Local energies for hard-core bosons on a graph of six sites and seven bonds

The bonds ⟨ij⟩ are 1–2, 1–3, 2–4, 3–5, 4–5, 4–6, 5–6. N bosons, at most one to a site, have H = Σ [V nᵢnⱼ − t(bᵢ†bⱼ + bⱼ†bᵢ)]. Enclose the lowest eigenvalue E₀ for
  (a) N = 2; t = 2 on 2–4, 3–5 and 1 elsewhere; V = −1 on 4–5, 6 on 2–4, 3–5 and 8 elsewhere
  (b) N = 2; t = 1; V = 4
  (c) N = 2; t = 2; V = 1

Bounds are rounded outwards (lower ones down, upper ones up). Percentages come from the rounded numbers as printed.

(a) No off-diagonal element is positive, so by Perron–Frobenius some ground state is nonnegative and has every symmetry. Up to the site permutation (2 3)(4 5), the amplitudes (with their weights) are ψ₁ on 110000 (2), ψ₂ on 100100 (2), ψ₃ on 100001 (1), ψ₄ on 011000 (1), ψ₅ on 010100 (2), ψ₆ on 010010 (2), ψ₇ on 010001 (2), ψ₈ on 000110 (1), ψ₉ on 000101 (2). The weight w counts the configurations that share an amplitude. H is symmetric for the squared norm Σ wψ², and ⟨H⟩ = Σ wψ(Hψ)/Σ wψ². On the amplitudes, H acts as
  (Hψ)₁ = 8ψ₁ − 2ψ₂ − ψ₄
  (Hψ)₂ = −2ψ₁ − ψ₂ − ψ₃ − ψ₅ − ψ₆
  (Hψ)₃ = −2ψ₂ − 2ψ₇
  (Hψ)₄ = −2ψ₁ − 4ψ₆
  (Hψ)₅ = −ψ₂ + 6ψ₅ − ψ₆ − ψ₇
  (Hψ)₆ = −ψ₂ − 2ψ₄ − ψ₅ − ψ₇ − 2ψ₈
  (Hψ)₇ = −ψ₃ − ψ₅ − ψ₆ − 2ψ₉
  (Hψ)₈ = −4ψ₆ − ψ₈ − 2ψ₉
  (Hψ)₉ = −2ψ₇ − ψ₈ + 7ψ₉
The row sums are 5, −6, −4, −6, 3, −7, −5, −7, 4, so E₀ ≥ −7 (Gershgorin).

For any positive ψ, the lowest level is a weighted average of the entry-by-entry ratios Hψ/ψ, as the overlap of ψ with that nonnegative ground state shows. So the least ratio is a lower bound (Barta), while ⟨H⟩ is an upper bound. ψ = (1, 3, 3, 5, 2, 6, 3, 6, 1) gives Hψ = (−3, −16, −12, −26, 0, −30, −13, −32, −5), with ratios of about −3, −5.33, −4, −5.2, 0, −5, −4.33, −5.33, −5. The least gives E₀ ≥ −16/3 ≥ −5.3334, and ⟨H⟩ = (−6 − 96 − 36 − 130 − 360 − 78 − 192 − 10)/(2 + 18 + 9 + 25 + 8 + 72 + 18 + 36 + 2) = −454/95 ≤ −4.7789.

ψ = (3, 8, 6, 15, 3, 17, 7, 19, 3) gives Hψ = (−7, −40, −30, −74, −14, −86, −32, −93, −12), with ratios of about −2.33, −5, −5, −4.93, −4.67, −5.06, −4.57, −4.89, −4. The least gives E₀ ≥ −86/17 ≥ −5.0589, and ⟨H⟩ = (−42 − 640 − 180 − 1110 − 84 − 2924 − 448 − 1767 − 72)/(18 + 128 + 36 + 225 + 18 + 578 + 98 + 361 + 18) = −7267/1480 ≤ −4.9101.

Hence −5.0589 ≤ E₀ ≤ −4.9101, a gap of 3.8% of the trial energy's depth below the best unsymmetrized configuration (at −1). Numerically (uncertified) E₀ ≈ −4.9209, so the lower bound has 93% of the slack.

(b) Now
  (Hψ)₁ = 4ψ₁ − ψ₂ − ψ₄
  (Hψ)₂ = −ψ₁ − ψ₂ − ψ₃ − ψ₅ − ψ₆
  (Hψ)₃ = −2ψ₂ − 2ψ₇
  (Hψ)₄ = −2ψ₁ − 2ψ₆
  (Hψ)₅ = −ψ₂ + 4ψ₅ − ψ₆ − ψ₇
  (Hψ)₆ = −ψ₂ − ψ₄ − ψ₅ − ψ₇ − ψ₈
  (Hψ)₇ = −ψ₃ − ψ₅ − ψ₆ − ψ₉
  (Hψ)₈ = −2ψ₆ + 4ψ₈ − 2ψ₉
  (Hψ)₉ = −ψ₇ − ψ₈ + 3ψ₉
The row sums are 2, −5, −4, −4, 1, −5, −4, 0, 1, so E₀ ≥ −5.

ψ = (2, 6, 6, 4, 2, 5, 4, 2, 1) gives Hψ = (−2, −21, −20, −14, −7, −18, −14, −4, −3), with ratios of about −1, −3.5, −3.33, −3.5, −3.5, −3.6, −3.5, −2, −3. The least gives E₀ ≥ −18/5 = −3.6, and ⟨H⟩ = (−8 − 252 − 120 − 56 − 28 − 180 − 112 − 8 − 6)/(8 + 72 + 36 + 16 + 8 + 50 + 32 + 4 + 2) = −385/114 ≤ −3.3771.

ψ = (4, 17, 17, 11, 6, 15, 12, 5, 3) gives Hψ = (−12, −59, −58, −38, −20, −51, −41, −16, −8), with ratios of about −3, −3.47, −3.41, −3.45, −3.33, −3.4, −3.42, −3.2, −2.67. The least gives E₀ ≥ −59/17 ≥ −3.4706, and ⟨H⟩ = (−96 − 2006 − 986 − 418 − 240 − 1530 − 984 − 80 − 48)/(32 + 578 + 289 + 121 + 72 + 450 + 288 + 25 + 18) = −6388/1873 ≤ −3.4105.

Hence −3.4706 ≤ E₀ ≤ −3.4105, a gap of 1.8% of the trial energy's depth below the best unsymmetrized configuration (at 0). Numerically E₀ ≈ −3.4124, so the lower bound has 97% of the slack.

(c) Now
  (Hψ)₁ = ψ₁ − 2ψ₂ − 2ψ₄
  (Hψ)₂ = −2ψ₁ − 2ψ₂ − 2ψ₃ − 2ψ₅ − 2ψ₆
  (Hψ)₃ = −4ψ₂ − 4ψ₇
  (Hψ)₄ = −4ψ₁ − 4ψ₆
  (Hψ)₅ = −2ψ₂ + ψ₅ − 2ψ₆ − 2ψ₇
  (Hψ)₆ = −2ψ₂ − 2ψ₄ − 2ψ₅ − 2ψ₇ − 2ψ₈
  (Hψ)₇ = −2ψ₃ − 2ψ₅ − 2ψ₆ − 2ψ₉
  (Hψ)₈ = −4ψ₆ + ψ₈ − 4ψ₉
  (Hψ)₉ = −2ψ₇ − 2ψ₈ − ψ₉
The row sums are −3, −10, −8, −8, −5, −10, −8, −7, −5, so E₀ ≥ −10.

ψ = (2, 5, 5, 4, 3, 5, 4, 3, 2) gives Hψ = (−16, −40, −36, −28, −25, −38, −30, −25, −16), with ratios of about −8, −8, −7.2, −7, −8.33, −7.6, −7.5, −8.33, −8. The least gives E₀ ≥ −25/3 ≥ −8.3334, and ⟨H⟩ = (−64 − 400 − 180 − 112 − 150 − 380 − 240 − 75 − 64)/(8 + 50 + 25 + 16 + 18 + 50 + 32 + 9 + 8) = −185/24 ≤ −7.7083.

ψ = (7, 18, 16, 13, 11, 17, 13, 11, 7) gives Hψ = (−55, −138, −124, −96, −85, −132, −102, −85, −55), with ratios of about −7.86, −7.67, −7.75, −7.38, −7.73, −7.76, −7.85, −7.73, −7.86. The least gives E₀ ≥ −55/7 ≥ −7.8572, and ⟨H⟩ = (−770 − 4968 − 1984 − 1248 − 1870 − 4488 − 2652 − 935 − 770)/(98 + 648 + 256 + 169 + 242 + 578 + 338 + 121 + 98) ≤ −7.7256.

Hence −7.8572 ≤ E₀ ≤ −7.7256, a gap of 1.7% of the trial energy's depth below the best unsymmetrized configuration (at 0). Numerically E₀ ≈ −7.7274, so the lower bound has 99% of the slack.